Bounds on the spin states of ions of spin 1 and 3/2 bridged by a radical ligand

The cluster has six orbitals and six electrons, with model parameters in eV:
- ion A: orbitals d₁ and d₂ at ε = −12.5; U = 8, J = 1
- ligand L: orbital π at ε = −0.5; U = 3
- ion B: orbitals d₁, d₂ and d₃ at ε = −18.5; U = 8, J = 1
Each atom has Σ εᵢnᵢ + U Σ nᵢ↑nᵢ↓, plus Kanamori's (U − 5J/2)nᵢnⱼ − 2J Sᵢ·Sⱼ + J(c†ᵢ↑c†ᵢ↓cⱼ↓cⱼ↑ + h.c.) for each pair of its orbitals. The hopping −t Σσ (c†ᵢσ cⱼσ + h.c.) has t = 0.2 for A(d₁)–L(π) and B(d₁)–L(π); t = 0.3 for A(d₁)–B(d₁).

E(S) is this finite model's lowest energy with total spin S, measured from −61 eV, the rounded minimum without hopping. Which spin is lowest, and how much of the Hilbert space does a proof need?

Bounds are rounded outwards (lower ones down, upper ones up, after a tiny safety margin that can shift even round values). Unless stated otherwise, differences and percentages come from the printed numbers.

Write n(s) for an atom with n electrons and spin s. The atomic multiplets used below are
- A: 1(1/2) at −12.5; 2(1) at −20; 2(0) at −18; 3(1/2) at −18.5
- L: 0(0) at 0; 1(1/2) at −0.5; 2(0) at 2
- B: 2(1) at −32; 2(0) at −30; 3(3/2) at −40.5; 3(1/2) at −37.5; 4(1) at −39; 4(0) at −37

Sort the states of spin S into classes by the multiplet on each atom. If a state's parts have lengths xₖ, then ⟨H⟩ ≥ Σ fₖxₖ² − 2Σ τₖₗxₖxₗ, where fₖ is class k's atomic energy and τₖₗ, for l < k, is the norm of the hopping between two classes. So this comparison matrix's lowest eigenvalue bounds E(S) from below. H also conserves the parity of the electron count in each of {A(d₁), L(π), B(d₁)}, A(d₂), B(d₂) and B(d₃), so each parity sector can have its own matrix, and E(S) is at least the least of their bounds. Numerically a lowest state lies in (odd, odd, odd, odd) for S = 1 and 3. There the matrix has 18 classes for S = 1 and one class for S = 3.

class | A L B | f | τ to earlier rows, S = 1 | τ to earlier rows, S = 3 | x² at the bound, S = 1 | true weight
1 | 2(1) 1(1/2) 3(3/2) | 0 | – | – | 0.962 | 0.976
2 | 2(0) 1(1/2) 3(3/2) | 2 | – | no such state | 0.0004 | 0.00002
3 | 2(1) 0(0) 4(1) | 2 | 0.231 to 1 | no such state | 0.016 | 0.009
4 | 3(1/2) 0(0) 3(3/2) | 2 | 0.245 to 1, 0.141 to 2, 0.173 to 3 | no such state | 0.017 | 0.013
5 | 2(1) 1(1/2) 3(1/2) | 3 | 0.163 to 3 | no such state | 0.0002 | 0.00002
6 | 2(0) 0(0) 4(1) | 4 | 0.231 to 2, 0.245 to 4 | no such state | 0.0001 | 0.00007
7 | 2(1) 0(0) 4(0) | 4 | 0.283 to 5 | no such state | <10⁻⁵ | <10⁻⁵
8 | 2(0) 1(1/2) 3(1/2) | 5 | 0.163 to 6 | no such state | 0.00002 | <10⁻⁵
9 | 3(1/2) 0(0) 3(1/2) | 5 | 0.245 to 3, 0.245 to 5, 0.173 to 6, 0.300 to 7, 0.141 to 8 | no such state | 0.00008 | 0.00003
10 | 1(1/2) 1(1/2) 4(1) | 9 | 0.346 to 1, 0.212 to 2, 0.200 to 3, 0.245 to 5, 0.200 to 6, 0.212 to 8 | no such state | 0.002 | 0.0009
11 | 1(1/2) 2(0) 3(3/2) | 10 | 0.245 to 1, 0.141 to 2, 0.200 to 10 | no such state | 0.0006 | 0.0005
12 | 3(1/2) 1(1/2) 2(1) | 10 | 0.346 to 1, 0.212 to 2, 0.200 to 4, 0.245 to 5, 0.212 to 8, 0.200 to 9 | no such state | 0.001 | 0.0007
13 | 1(1/2) 1(1/2) 4(0) | 11 | 0.367 to 5, 0.200 to 7, 0.212 to 8 | no such state | <10⁻⁵ | <10⁻⁵
14 | 2(1) 2(0) 2(1) | 11 | 0.231 to 1, 0.163 to 5, 0.173 to 11, 0.200 to 12 | no such state | 0.0005 | 0.0002
15 | 3(1/2) 1(1/2) 2(0) | 12 | 0.367 to 5, 0.212 to 8, 0.200 to 9 | no such state | <10⁻⁵ | <10⁻⁵
16 | 1(1/2) 2(0) 3(1/2) | 13 | 0.245 to 5, 0.141 to 8, 0.200 to 10, 0.200 to 13, 0.245 to 14 | no such state | <10⁻⁵ | <10⁻⁵
17 | 2(0) 2(0) 2(1) | 13 | 0.231 to 2, 0.163 to 8, 0.245 to 11, 0.200 to 12, 0.173 to 16 | no such state | <10⁻⁵ | <10⁻⁵
18 | 2(1) 2(0) 2(0) | 13 | 0.283 to 5, 0.200 to 15, 0.300 to 16 | no such state | <10⁻⁵ | <10⁻⁵

With their entries unrounded, the matrices' lowest eigenvalues are at least −0.1017 and −0.0001. Next, keep all states below a cut in f. Alone they give an upper bound. Keeping their coupling to the rest, whose own block is replaced by floors from its comparison matrix, gives a lower bound. For S = 1 the cuts keep 2, 9, 57, 93 and 164 of 189 states. The last row is a verified diagonalization, and the others took 0.8 s in all.

method | E(0) | E(1) | E(2) | E(3)
classes by charge alone | ≥ −0.1197 | ≥ −0.1569 | ≥ −0.1464 | ≥ −0.0001
classes by multiplet | ≥ −0.0596 | ≥ −0.1035 | ≥ −0.0955 | ≥ −0.0001
classes by multiplet and parity | ≥ −0.0589 | ≥ −0.1017 | ≥ −0.0949 | ≥ −0.0001
cut at 1 eV | [−0.0589, 0.0001] | [−0.102, 0.001] | [−0.0949, 0.0001] | [−0.0001, 0.0001]
cut at 3 eV | [−0.0586, −0.0263] | [−0.1015, −0.0428] | [−0.0655, −0.0552] | [−0.0001, 0.0001]
cut at 6 eV | [−0.0551, −0.0266] | [−0.0664, −0.0433] | [−0.0654, −0.0554] | [−0.0001, 0.0001]
cut at 10 eV | [−0.0551, −0.0380] | [−0.0663, −0.0513] | [−0.0653, −0.0557] | [−0.0001, 0.0001]
cut at 16 eV | [−0.0551, −0.0550] | [−0.0659, −0.0658] | [−0.0647, −0.0646] | [−0.0001, 0.0001]
all states | [−0.05506, −0.05505] | [−0.06584, −0.06583] | [−0.06462, −0.06461] | [−0.00001, 0.00001]

For S = 1 the multiplet bound in the sector shown misses the last row's upper end by 0.03587 eV, or 54% of |E(1)|, which measures the gain from hopping. Making the true state's couplings between classes all negative accounts for 8% of the unrounded slack; that part is interference around loops of classes. The ground state is a triplet, and the quintet is 1.21 to 1.23 meV higher. Given its upper bound, the rows down to the cut at 3 eV already exclude the other spins shown.

With every hopping scaled, the bound by multiplet and parity and a numerical eigenvector give these brackets.

factor | E(0) | E(1) | E(2) | E(3) | width/|E(1)|
0.25 | [−0.00359, −0.00352] | [−0.0060, −0.0040] | [−0.0054, −0.0037] | [−0.00001, 0.00001] | –
0.5 | [−0.01447, −0.01400] | [−0.0244, −0.0163] | [−0.0224, −0.0153] | [−0.00001, 0.00001] | 50%
1.5 | [−0.135, −0.121] | [−0.237, −0.148] | [−0.224, −0.151] | [−0.00001, 0.00001] | 60%
2 | [−0.243, −0.211] | [−0.433, −0.262] | [−0.407, −0.275] | [−0.00001, 0.00001] | 65%